Two unequal rooms joined by two doors

The hard box 0 < x < 20, 0 < y < 12 has a thin hard wall at x = 13, open for 0 < y < 3 and 6 < y < 9. Bound the lowest levels of the continuum −∇².

Bounds, including those on the lowest level's shift, are rounded outwards (lower ones down, upper ones up). Gaps, percentages and the shift come from the printed numbers.

Without the wall, the first levels are 17π²/1800 = 0.09321 and 61π²/3600 = 0.1672. With the doors shut, the first is 313π²/24336 = 0.126939. At energy E, the mode sin qy with q = mπ/12 has κ = √(q² − E), and with unit value at the wall and zero at both ends, its slope drops there by D = κ(coth 13κ + coth 7κ).

Weinstein's method lowers the levels by relaxing ψ = 0 on the wall to the single condition ∫gψ dy = 0. Take g = 5 on (3, 3.25), 3 on (3.25, 5.75), 12 on (5.75, 6), 11 on (9, 9.25) and 2 on (9.25, 12), so that G = ∫g sin qy dy = [5 cos(3q) − 2 cos(13q/4) + 9 cos(23q/4) − 12 cos(6q) + 11 cos(9q) − 9 cos(37q/4) − 2 cos(12q)]/q. At E = 0.123:

m | κ | D | G | G²/D ≤
1 | 0.23337i | −2.171 | 14.491 | −96.72
2 | 0.3888 | 0.7810 | 0.312 | 0.13
3 | 0.70274 | 1.406 | 1.464 | 1.53
4 | 0.9867 | 1.9734 | −10.2001 | 52.73
5 | 1.261 | 2.522 | 1.488 | 0.88
6 | 1.531 | 3.062 | 2.778 | 2.53
7 | 1.7987 | 3.597 | −2.851 | 2.26
8 | 2.065 | 4.130 | 0.128 | 0.01
9 | 2.330 | 4.660 | 4.751 | 4.85
10 | 2.5944 | 5.189 | −0.535 | 0.06

The later terms add at most 19.43, for a total of at most −12.31. A negative total means that the constraint removes the one level below E, so λ₁ ≥ 0.123. From above, let ψ solve −∇²ψ = Eψ in each room. Across the doors it is piecewise linear, with 0 at the ends and 2 at 1.5, 2 at 2.5, 5 at 6.5, 6 at 7.5 and 4 at 8.5. Its transform is F = [4/3 sin(3q/2) + 4 sin(5q/2) − 4 sin(3q) − 10 sin(6q) + 9 sin(13q/2) + 3 sin(15q/2) + 6 sin(17q/2) − 8 sin(9q)]/q². At E = 0.125:

m | κ | D | F | F²D ≤
1 | 0.2376154i | −4.536 | 13.347 | −808.0
2 | 0.3862 | 0.7759 | −5.2515 | 21.4
3 | 0.7013 | 1.403 | −1.175 | 2.0
4 | 0.9857 | 1.9714 | 12.6145 | 313.8
5 | 1.2603 | 2.521 | −0.444 | 0.5
6 | 1.5305 | 3.061 | −4.105 | 51.6
7 | 1.798 | 3.596 | 3.902 | 54.8
8 | 2.0643 | 4.129 | −0.197 | 0.2
9 | 2.3295 | 4.659 | −2.578 | 31.0
10 | 2.594 | 5.188 | −0.588 | 1.8

The later terms add at most 88.3, for a total of at most −242.6. This has the sign of ∫|∇ψ|² − Eψ², so λ₁ ≤ 0.125. With several functions of each kind the sums become matrices, whose negative eigenvalues count the levels. The first row below starts afresh, with a constant g on each piece of wall and a single hat function in each door, and later rows subdivide these, most finely near the wall's tips.

functions g, ψ | λ₁ | λ₂ | λ₃ | λ₄ | λ₁'s gap/shift | time
2, 2 | 0.1224 to 0.1249 | 0.235 to 0.255 | 0.2935 to 0.2965 | 0.3259 to 0.3305 | 82% | 0.1 s
10, 8 | 0.12376 to 0.12406 | 0.2458 to 0.2482 | 0.2950 to 0.2954 | 0.3292 to 0.3296 | 9.9% | 0.1 s
20, 18 | 0.123866 to 0.123939 | 0.2466 to 0.2473 | 0.2951 to 0.2953 | 0.3293 to 0.3295 | 2.4% | 0.2 s
40, 38 | 0.1238977 to 0.1239041 | 0.2469 to 0.2470 | 0.2951 to 0.2952 | 0.3293 to 0.3294 | 0.21% | 0.4 s

The shift of λ₁ from the shut room is 0.003034 to 0.003042, and the table divides by the first. That is 9.0% of what removing the wall would give, with 50% of it open.